Free energy of the spin-½ XXZ model on the checkerboard lattice at T = 6

The infinite checkerboard lattice has sites A and B in each cell (x,y). The bonds are A–A(1,0), A–B, A–B(1,0), A–B(0,−1), A–B(1,−1), B–B(0,1) and their translates, where a bare letter means cell 0. Each site has Pauli matrices X, Y, Z, and H is the sum of −XᵢXⱼ − YᵢYⱼ + 2 ZᵢZⱼ over bonds. Bound f = −T ln tr e^(−H/T) per site.

Bounds are rounded outwards (lower ones down, upper ones up). Gaps and their scale Δ come from the printed numbers, and Δ is rounded up.

Cover the lattice with copies of a tile of N sites. The product of their Gibbs states gives Nf ≤ −T ln tr e^(−H_tile/T) + ⟨cut bonds⟩ (Gibbs–Bogoliubov). For a lower bound, put bonds related by H's symmetries in one class, and divide each coupling in the tile by the share of its class that the tiles keep. H is then the mean of that tiling's symmetric images, and as f is concave in H, Nf is at least the scaled tile's free energy.

The tile 1 = A, 2 = B has these levels, with Sᶻ = ΣZᵢ/2.
Sᶻ = 0: on ↑↓, ↓↑, [−2, −2; −2, −2] gives −4, 0
Sᶻ = ±1: 2
The trace is e^(2/3) + 1 + 2e^(−1/3) ≈ 4.3808, and the cut bonds average zero, so f ≤ −4.4316. It lacks a class of bond, and so gives no lower bound.

The tile 1 = B(0,−1), 2 = A(−1,0), 3 = A, 4 = B, repeated by (2,0) and (1,1), has these levels.
Sᶻ = 0: on ↑↑↓↓, ↑↓↑↓, ↑↓↓↑, ↓↑↑↓, ↓↑↓↑, ↓↓↑↑, [−4, −2, −2, −2, −2, 0; −2, −4, −2, −2, 0, −2; −2, −2, −4, 0, −2, −2; −2, −2, 0, −4, −2, −2; −2, 0, −2, −2, −4, −2; 0, −2, −2, −2, −2, −4] gives −12, −4 (×3), 0 (×2)
Sᶻ = ±1: on ↑↑↑↓, ↑↑↓↑, ↑↓↑↑, ↓↑↑↑, [0, −2, −2, −2; −2, 0, −2, −2; −2, −2, 0, −2; −2, −2, −2, 0] gives −6, 2 (×3)
Sᶻ = ±2: 12
The trace is e^(2) + 2e^(1) + 3e^(2/3) + 2 + 6e^(−1/3) + 2e^(−2) ≈ 25.239, so f ≤ −4.8425. Scaling 1–2, 1–3, 2–3, 1–4, 2–4, 3–4 by 2 makes the trace e^(4) + 2e^(2) + 3e^(4/3) + 2 + 6e^(−2/3) + 2e^(−4) ≈ 85.874, so f ≥ −6.6794.

These are the bounds from the most compact tiles found, with times that leave out that search.
N | bonds kept | f ≥ | f ≤ | time
2 | 1 of 6 | – | −4.4316 | 0.02 s
4 | 6 of 12 | −6.6794 | −4.8425 | 0.02 s
8 | 14 of 24 | −6.3670 | −4.9604 | 0.05 s
10 | 18 of 30 | −6.1873 | −4.9651 | 0.2 s
12 | 23 of 36 | −6.1264 | −5.0230 | 3 s

Now order the sites by y, then x, then letter. Give each a shield, a few earlier sites, and let h be its bonds to earlier sites. By strong subadditivity, f is at least the mean over sites of ⟨h⟩ − T[S(site and shield) − S(shield)]. Each term alone is at least −T ln λmax(R), where R is e^(−h/T) traced over the site.
A has the earlier neighbours A(−1,0), B(1,−1), B(0,−1), and R has eigenvalues 2.190 (×4), 2.636 (×2), 3.398 (×2). Its shield then grows by B(2,−1), B(−1,0), B(3,−1).
B has the earlier neighbours A, A(−1,0), B(0,−1), and R has eigenvalues 2.190 (×4), 2.636 (×2), 3.398 (×2). Its shield then grows by B(−1,0), B(−2,0), B(1,−1).
So −3 ln(3.398 × 3.398) gives f ≥ −7.34. The Markov entropy decomposition instead minimizes that mean over density matrices that agree wherever their images under H's symmetries overlap, with shields grown to k sites. Its gap to the best tiling's f ≤ −5.0230 is given relative to Δ = 1.36, the most that the best lower bound lets f lie below −T ln 2.
k | unknown averages | f ≥ | gap/Δ | time
3 | 25 | −5.6757 | 48% | 0.2 s
4 | 108 | −5.5430 | 38% | 0.4 s
5 | 448 | −5.5248 | 37% | 2 s
6 | 1677 | −5.5101 | 36% | 30 s

These are some uncertified averages in the density matrices that attain those bounds, with a dash where none of them holds the sites.
average | k = 3 | k = 4 | k = 6
⟨XX⟩ on A, A(1,0) | 0.288 | 0.262 | 0.245
⟨ZZ⟩ on A, A(1,0) | −0.178 | −0.184 | −0.185
⟨XX⟩ on A, B | 0.303 | 0.261 | 0.244
⟨ZZ⟩ on A, B | −0.197 | −0.188 | −0.185
⟨ZZ⟩ on A, B(2,−1) | 0.068 | 0.045 | 0.022
⟨ZZ⟩ on A(−1,0), B(2,−1) | – | −0.138 | −0.014
⟨ZZ⟩ on B(1,−1), B(0,−1) | 0.081 | 0.065 | 0.048
⟨ZZ⟩ on B(0,−1), B(2,−1) | – | −0.130 | −0.011
⟨ZZ⟩ on B(0,−1), B(−1,0) | – | −0.101 | 0.020

For comparison, the high-temperature series −T ln 2 − 9T⁻¹ + 6T⁻² + (27/2)T⁻³ is no bound. It is set beside the bounds on f here.
T | k = 4 ≥ | tiles ≤ | series
24 | −17.003 | −16.870 | −16.999
12 | −9.036 | −8.775 | −9.018
6 | −5.543 | −5.023 | −5.430
3 | −4.632 | −3.578 | −3.913
3/2 | −4.711 | −3.228 | −0.373